Free energy of the Ising antiferromagnet in a field on the square lattice

The infinite square lattice has a site at each integer (x,y). Bonds join sites that differ by (1,0) or (0,1). Each site has a spin + or −, and δᵢⱼ is 1 for equal spins and 0 otherwise, while uᵢ is 1 for + and 0 for −. The Boltzmann weight has a factor (1/2)^δᵢⱼ for each bond and 2^uᵢ for each site. Up to a shift of the energy's zero, that is H = −ΣJσᵢσⱼ − hΣσᵢ with βJ = −0.347 and βh = 0.347. Bound κ = lim Z^(1/N), where Z sums these weights on a rectangle of N sites with free boundaries. The free energy per site is −kT ln κ.

Bounds are rounded outwards (lower ones down, upper ones up), and the gaps between them come from the printed numbers.

Let λₙ and μₙ be the growth factors of Z per row on an open strip and on a cylinder, with rows of n sites. Building Z column by column instead uses a matrix S that is symmetric, because the weights are mirror symmetric. Rayleigh's principle for S, with half of a strip as trial vector, gives κ^(n−m) ≥ λₙ/λₘ for odd m < n, and tr Sⁿ gives κⁿ ≤ μₙ for even n (Calkin–Wilf).

Each growth factor is the top eigenvalue of a transfer matrix T. Rows equivalent under spatial symmetry form one class. Entry (i, j) sums the weights of all rows of class j that can follow one of class i.

Strip of 1, on +, −: 2T = [2 2; 4 1], so λ₁ = (3 + √33)/4 ≈ 2.1861.
Strip of 2, on ++, +−, −−: 8T = [4 16 4; 8 20 2; 16 16 1] has the characteristic factor x³ − 25x² − 120x + 432, so λ₂ ≈ 3.5826.
Cylinder of 2, joined both ways round, on ++, +−, −−: 16T = [4 32 4; 8 40 2; 16 32 1] has the characteristic factor x³ − 45x² − 180x + 864, so μ₂ ≈ 3.0221.
Strip of 3, on +++, ++−, +−+, +−−, −+−, −−−: 32T = [8 32 32 32 32 8; 16 40 64 40 16 4; 16 64 16 16 64 4; 32 80 32 20 32 2; 32 32 128 32 8 2; 64 64 64 16 16 1] maps (19, 23, 24, 25, 29, 27) to (3600, 4332, 4524, 4698, 5502, 5115), so 4698/25 ≤ 32λ₃ ≤ 5502/29. Numerically, λ₃ ≈ 5.8978.
Cylinder of 3, on +++, ++−, +−−, −−−: 64T = [8 96 96 8; 16 144 96 4; 32 192 72 2; 64 192 48 1] maps (8, 10, 11, 11) to (2168, 2668, 2990, 2971), so 2668/10 ≤ 64μ₃ ≤ 2990/11. Numerically, μ₃ ≈ 4.2012.
Strip of 4, on ++++, +++−, ++−+, ++−−, +−+−, +−−+, +−−−, −++−, −+−−, −−−−: 128T = [16 64 128 64 256 64 64 64 128 16; 32 80 256 80 320 128 80 32 64 8; 32 128 160 80 320 32 32 128 160 8; 64 160 320 136 256 64 40 64 80 4; 64 160 320 64 544 64 40 64 80 4; 64 256 128 64 256 16 16 256 128 4; 128 320 256 80 320 32 20 128 64 2; 64 64 512 64 256 256 64 16 32 4; 128 128 640 80 320 128 32 32 40 2; 256 256 512 64 256 64 16 64 32 1] maps (29, 35, 36, 37, 46, 38, 42, 41, 47, 45) to (35936, 43528, 44536, 46460, 57044, 47540, 52210, 51428, 58402, 56237), so 44536/36 ≤ 128λ₄ ≤ 46460/37. Numerically, λ₄ ≈ 9.7084.
Cylinder of 4, on ++++, +++−, ++−−, +−+−, +−−−, −−−−: 256T = [16 256 256 512 256 16; 32 416 320 640 224 8; 64 640 400 512 160 4; 64 640 256 1088 160 4; 128 896 320 640 104 2; 256 1024 256 512 64 1] maps (35, 43, 45, 59, 52, 51) to (67424, 83224, 86492, 113996, 100678, 98099), so 86492/45 ≤ 256μ₄ ≤ 100678/52. Numerically, μ₄ ≈ 7.5461.

Each eigenvalue lies between a Rayleigh quotient and the largest ratio (Tv)ᵢ/vᵢ of a positive vector (Collatz–Wielandt), and what follows uses those enclosures unrounded, or the exact values. The table skips some odd n, takes the best m, and gives the least gap so far in ln κ over the estimated entropy, Δ ≈ 0.53 per site.
n | m | κ ≥ | κ ≤ | gap/Δ | time
2 | 1 | 1.6387 | 1.7385 | 11% | <0.01 s
3 | 1 | 1.6425 | – | 11% | <0.01 s
4 | 3 | 1.6460 | 1.6575 | 1.3% | <0.01 s
5 | 3 | 1.6462 | – | 1.3% | <0.01 s
6 | 5 | 1.6463 | 1.6487 | 0.27% | <0.01 s
8 | 7 | 1.64636 | 1.64696 | 0.069% | <0.01 s
10 | 9 | 1.64636 | 1.64654 | 0.021% | <0.01 s
12 | 11 | 1.646365 | 1.646417 | 0.0060% | 0.03 s
14 | 13 | 1.646365 | 1.646382 | 0.0019% | 0.1 s
16 | 15 | 1.6463657 | 1.6463710 | 0.00061% | 0.6 s

Parity matters here: μ₃^(1/3) = 1.614 is below κ. The trial vector may also weight the states +, − along each side of the strip: (6, 7) lifts √(λ₃/λ₁) from 1.6425 to 1.6443, and (6, 7) lifts √(λ₅/λ₃) from 1.646214 to 1.646267.

Altogether 0.4985702 ≤ ln κ ≤ 0.4985735. With all weights raised to the powers 1 ∓ 0.005, μ₁₆ gives κ ≤ 1.6466691 and κ ≤ 1.6460894. As ln κ is convex in that power, chords to κ ≥ 1.6463657 bound its slope, the mean log weight per site: −0.0369 ≤ ⟨ln w⟩ ≤ −0.0335. So the entropy has 0.5320 ≤ ln κ − ⟨ln w⟩ ≤ 0.5355.